A moment bootstrap for the extended Hubbard model on the honeycomb lattice at n = 1/4

Spin-½ electrons move on an infinite two-dimensional lattice with sites A and B in each cell. Each cell's bonds, with the far end's cell offset in brackets, are A–B, B–A(1,0), B–A(0,1). Each site has three bonds.

  H = Σ_bonds [−t T_ij + V n_i n_j] + Σ_sites U d_i,

with T_ij = Σ_σ (c†_iσ c_jσ + h.c.), n_i = n_i↑ + n_i↓ and d_i = n_i↑ n_i↓. Here t = 1, V = 3 and U = 6. There are n = 1/4 electrons per site, or 1/2 per cell, and e is the ground-state energy per site. Which families of operators raise the lower bound on e most?

Bounds on e are rounded outwards (lower ones down, upper ones up), and a tiny safety margin can shift even round values. Gaps and percentages come from the rounded bounds.

For any operators O_a, the matrix ⟨O_a† O_b⟩ is positive semidefinite. The expectation values (moments) of a ground state averaged over the symmetries of H obey this. So the least energy of all symmetric moments that do, and that have the given density, is a lower bound, which a sum of squares certifies. Sites are named by position, so B10 is site B of cell (1,0). The equation of motion
  [c↑(A11), H] = −[c↑(B01) + c↑(B10) + c↑(B11)] + 6 n↓(A11) c↑(A11) + 3 [n(B01) + n(B10) + n(B11)] c↑(A11)
suggests which O to try.

Positive density matrices on single bonds, kept throughout, give e ≥ −0.7501. At that optimum the amplitudes g = ⟨c†_i↑ c_j↑⟩ around a site have Σg² = 3 × 0.125² ≈ 0.047, within Pauli's limit ⟨n↑⟩(1 − ⟨n↑⟩) = 0.125 × 0.875 ≈ 0.109. Operators are taken from windows: those of radius 0 to 3, counted in bonds, around the sites A00 B00 hold 2, 6, 14 and 24 sites. Taking as O every c_i and c†_i in the largest window gives −0.6648. That optimum has Σg² = 3 × 0.111² ≈ 0.037. The site is empty, spin up, spin down or doubly occupied with probabilities 0.750, 0.125, 0.125 and 0, for which Cauchy–Schwarz allows 0.125(√0.750 + √0)² ≈ 0.094. Adding b_iσ = (2n_i,−σ − 1)c_iσ gives −0.6525. With windows of radius 0, 1, 2 and 3 this bound is −0.7501, −0.7501, −0.6601 and −0.6525.

Upper bounds come from trial states. Uncorrelated sites, filled at random so as to minimize just the on-site terms, have energy 0.28125. A Hartree–Fock state in a tripled cell (local spins up to 0.19, a net spin of 0.04 per site, densities that differ by up to 0.29 on equivalent sites) gives e ≤ −0.4204. Separate strips holding 11/12 of the bonds, in matrix-product states of bond dimension 120, give e ≤ −0.4751. A gap is the distance from a lower bound to −0.4751, relative to the energy 0.28125 + 0.4751 ≈ 0.7564 gained over the uncorrelated sites.

Each round now tries every remaining family and keeps the best. One-site operators fill the window of radius 3, and the others that of radius 2, which has 15 bonds. Here a pair i, j is a bond; a triple i, j, k is any three connected sites; l is two bonds from i; ñ_i = n_i − 1; S is the spin. Adjoints and all spin components are included. The 4-site ρ is the density matrix of the sites A00 B00 A01 A10. A ground state also has ⟨[H, O]⟩ = 0, which is tried for number-conserving O of low degree whose equation needs no new moments. Trials above a size limit were skipped. Each entry is the rise of the rounded lower bound, in percent of the distance 0.1774 from −0.6525 to the upper bound, and 0 stands for anything under 0.05.
family | new moments at first | round 1 | round 2 | round 3 | round 4 | round 5 | round 6
{n_i, n_i², S_i, c†_i c_j} | 143 | 0 | 0 | 3.0 | 3.0 | 0 | 0
{c_i c_i, c_i c_j} | 50 | 0 | 0 | 0 | 0 | 0 | 0
ñ_i c_j | 90 | 13.6 | 10.7 | kept | kept | kept | kept
S_i c_j | 120 | 23.3 | kept | kept | kept | kept | kept
c†_i c_j c_j | 90 | 0 | 0 | 0.4 | 1.9 | 0.9 | kept
S_i S_j | 32 | 0 | 0 | 0 | 0 | 0 | 0
ñ_i ñ_j | 12 | 0 | 0 | 0 | 0 | 0 | 0
S_i b_j | 120 | 23.1 | 0 | 0.2 | 1.1 | 0.3 | not tried
ñ_i ñ_j c_k | 390 | 0 | 0 | 5.5 | kept | kept | kept
c_i c_l | 58 | 0 | 0 | 0 | 0 | 0 | 0
4-site ρ | 195 | 0 | 0.1 | 2.0 | 9.6 | kept | kept
⟨[H, O]⟩ = 0 | 0 | no equations | no equations | 0 | 0 | 0.1 | 0.2
Once ñ_i ñ_j c_k is in, the gain from 4-site ρ grows from 2.0% to 9.6%. Once ñ_i c_j is in, the gain from ñ_i ñ_j c_k grows from 0% to 5.5%. Most of what S_i b_j offered in round 1 is also supplied by S_i c_j. Most of what {n_i, n_i², S_i, c†_i c_j} offered in round 4 is also supplied by 4-site ρ.

In the ladder each row adds to those above it. The last columns are some uncertified means at one optimum. Sums and limits use their unrounded values.
added | moments | largest matrix | seconds for this solve alone | lower bound | gap | T_ij | n_i n_j | Σg² | its Cauchy–Schwarz limit
bonds only | 10 | 4 | <0.1 | −0.7501 | 36% | 0.500 | 0.000 | 0.047 | 0.094
c_i | 24 | 24 | <0.1 | −0.6648 | 25% | 0.443 | 0.000 | 0.037 | 0.094
b_i | 54 | 48 | <0.1 | −0.6525 | 23% | 0.435 | 0.000 | 0.035 | 0.094
S_i c_j | 174 | 78 | 0.2 | −0.6111 | 18% | 0.409 | 0.0004 | 0.031 | 0.095
ñ_i c_j | 308 | 108 | 0.6 | −0.5921 | 15% | 0.404 | 0.003 | 0.031 | 0.098
ñ_i ñ_j c_k | 876 | 174 | 4 | −0.5824 | 14% | 0.399 | 0.003 | 0.030 | 0.098
4-site ρ | 1020 | 174 | 5 | −0.5653 | 12% | 0.396 | 0.006 | 0.029 | 0.098
c†_i c_j c_j | 1296 | 204 | 8 | −0.5637 | 12% | 0.395 | 0.006 | 0.029 | 0.098
⟨[H, O]⟩ = 0 | 1296 | 204 | 9 | −0.5634 | 12% | 0.394 | 0.006 | 0.029 | 0.098
all the others at once | 2093 | 234 | 17 | −0.5625 | 12% | 0.394 | 0.006 | 0.029 | 0.098

From the bound −0.5634 after round 6, leaving out ñ_i ñ_j c_k costs 0.0248; 4-site ρ costs 0.0156; S_i c_j costs 0.0045; ñ_i c_j costs 0.0043; c_i costs 0.0036; b_i costs 0.0025; c†_i c_j c_j costs 0.0018; ⟨[H, O]⟩ = 0 costs 0.0003.

The gap 0.0874 of the best bound splits among the terms of H by the difference of their uncertified means:
term | coefficient per site | mean in the bound | in the best trial state | part of the gap
d_i | 6 | 0.00044 | 0.00099 | 0.003
T_ij | −1.5 | 0.39437 | 0.35509 | 0.059
n_i n_j | 4.5 | 0.00589 | 0.01146 | 0.025

Result: −0.5625 ≤ e ≤ −0.4751, a gap of 12%. The best mean-field energy found, −0.4204, is too high by 0.0547 to 0.1421.